A local average in the hard-core lattice gas on a three-dimensional net with coordination 4 and 5

The infinite net has sites A, B, C and D in each cell (x,y,z). The bonds are A–B, A–B(0,−1,0), A–D, A–D(0,0,−1), A–D(0,−1,−1), B–C, B–C(0,1,0), B–C(0,0,−1), C–D(−1,0,0) and their translates, where a bare letter means cell 0. Each site holds n = 0 or 1 particles. The Boltzmann weight has a factor (1 − nᵢnⱼ) for each bond and (1/3)^nᵢ for each site. Bound ⟨nᵢ⟩ on site B, averaged over the lattice's symmetries, in any periodic Gibbs state.

Bounds are rounded outwards (lower ones down, upper ones up), and the gaps between them come from the printed numbers.

Averaging over lattice symmetries keeps a state Gibbs. In a Gibbs state any finite set of free sites has Boltzmann probabilities given its boundary (the Dobrushin–Lanford–Ruelle equations), but the boundary's distribution is unknown. So any quantity's average lies between its least and greatest conditional mean, and terms that average to zero by symmetry may be added to it first. The tables give these conditional means, with one boundary state for each distinct row of means, and in each ⟨X⟩ is the wanted average. Boundary states that break an exclusion, or leave the free sites no allowed state, cannot occur and are left out.

Let site 0 = A be free, with the boundary 1 = B, 2 = B(0,−1,0), 3 = D, 4 = D(0,0,−1), 5 = D(0,−1,−1). Take X = n₀ and Y = (n₁ + n₂)/2. By symmetry ⟨X⟩ = ⟨Y⟩.
boundary | odds 0:1 | X | Y | X − (X − Y) | X − (1/5)(X − Y)
00000 | 3:1 | 1/4 | 0 | 0 | 1/5
00001 | 1:0 | 0 | 0 | 0 | 0
01000 | 1:0 | 0 | 1/2 | 0.500 | 0.100
11000 | 1:0 | 0 | 1 | 1.000 | 1/5
X − (X − Y) is least at 00000 and 00001, so ⟨X⟩ ≥ 0. X − (1/5)(X − Y) is greatest at 00000 and 11000, so ⟨X⟩ ≤ 1/5.

Let sites 0 = A and 1 = D be free, with the boundary 2 = B, 3 = B(0,−1,0), 4 = D(0,0,−1), 5 = D(0,−1,−1), 6 = A(0,0,1), 7 = A(0,1,1), 8 = C(1,0,0). Take X = n₀, Y = (n₂ + n₃)/2, V = n₁ and W = (n₄ + n₅)/2. By symmetry ⟨X⟩ = ⟨Y⟩ and ⟨V⟩ = ⟨W⟩.
boundary | odds 00:01:10 | X | Y | V | W | X − (4/13)(X − Y) − (4/13)(V − W) | X − (1/5)(X − Y)
0000000 | 3:1:1 | 1/5 | 0 | 1/5 | 0 | 1/13 | 0.160
0000001 | 3:0:1 | 1/4 | 0 | 0 | 0 | 0.173 | 1/5
0001000 | 3:1:0 | 0 | 0 | 1/4 | 1/2 | 1/13 | 0
0001001 | 1:0:0 | 0 | 0 | 0 | 1/2 | 0.154 | 0
0011000 | 3:1:0 | 0 | 0 | 1/4 | 1 | 0.231 | 0
0011001 | 1:0:0 | 0 | 0 | 0 | 1 | 0.308 | 0
0100000 | 3:1:0 | 0 | 1/2 | 1/4 | 0 | 1/13 | 0.100
0100001 | 1:0:0 | 0 | 1/2 | 0 | 0 | 0.154 | 0.100
0101000 | 3:1:0 | 0 | 1/2 | 1/4 | 1/2 | 0.231 | 0.100
0101001 | 1:0:0 | 0 | 1/2 | 0 | 1/2 | 0.308 | 0.100
0111000 | 3:1:0 | 0 | 1/2 | 1/4 | 1 | 0.385 | 0.100
0111001 | 1:0:0 | 0 | 1/2 | 0 | 1 | 0.462 | 0.100
1100000 | 3:1:0 | 0 | 1 | 1/4 | 0 | 0.231 | 1/5
1100001 | 1:0:0 | 0 | 1 | 0 | 0 | 0.308 | 1/5
1101000 | 3:1:0 | 0 | 1 | 1/4 | 1/2 | 0.385 | 1/5
1101001 | 1:0:0 | 0 | 1 | 0 | 1/2 | 0.462 | 1/5
1111000 | 3:1:0 | 0 | 1 | 1/4 | 1 | 0.538 | 1/5
1111001 | 1:0:0 | 0 | 1 | 0 | 1 | 0.615 | 1/5
X − (4/13)(X − Y) − (4/13)(V − W) is least at 0000000, 0001000 and 0100000, so ⟨X⟩ ≥ 1/13. X − (1/5)(X − Y) is greatest at 0000001, 1100000 and five other rows, so ⟨X⟩ ≤ 1/5.

Using every such identity gives a linear program for the boundary states' probabilities. Each row below adds one set of free sites, which replaces any that it contains. Gaps are relative to |⟨nᵢ⟩|, which is 0.124 at the last row's midpoint.
region added | unknowns | ⟨nᵢ⟩ ≥ | ⟨nᵢ⟩ ≤ | gap | time
each single site | 32 | 0.066 | 0.200 | 108% | 0.02 s
D(−1,0,0), C | 44 | 0.078 | 0.200 | 98% | 0.02 s
A, D | 96 | 0.099 | 0.180 | 65% | 0.02 s
D(0,−1,−1), A | 192 | 0.106 | 0.135 | 23% | 0.05 s
D(0,0,−1), A, A(0,1,0) | 384 | 0.110 | 0.135 | 20% | 0.08 s
B(0,−1,0), A, C | 768 | 0.114 | 0.135 | 17% | 0.5 s
D(0,−1,−1), B(0,−1,0), A, C | 912 | 0.114 | 0.134 | 16% | 0.5 s

In row 6, the range is [0.000, 0.251] from one region and its own symmetries alone, [0.097, 0.164] with identities between single sites and [0.113, 0.138] with those between pairs. The largest shifts, in total variation, that each neighbour alone can cause in a site's distribution sum to as much as 5×1/4 = 1.25, so Dobrushin's criterion does not apply. With the weight (1/3)^(nᵢ) changed to w^(nᵢ), row 6 gives [0.072, 0.076] at w = 1/8, [0.092, 0.101] at w = 1/5, [0.128, 0.168] at w = 1/2 and [0.135, 0.196] at w = 2/3.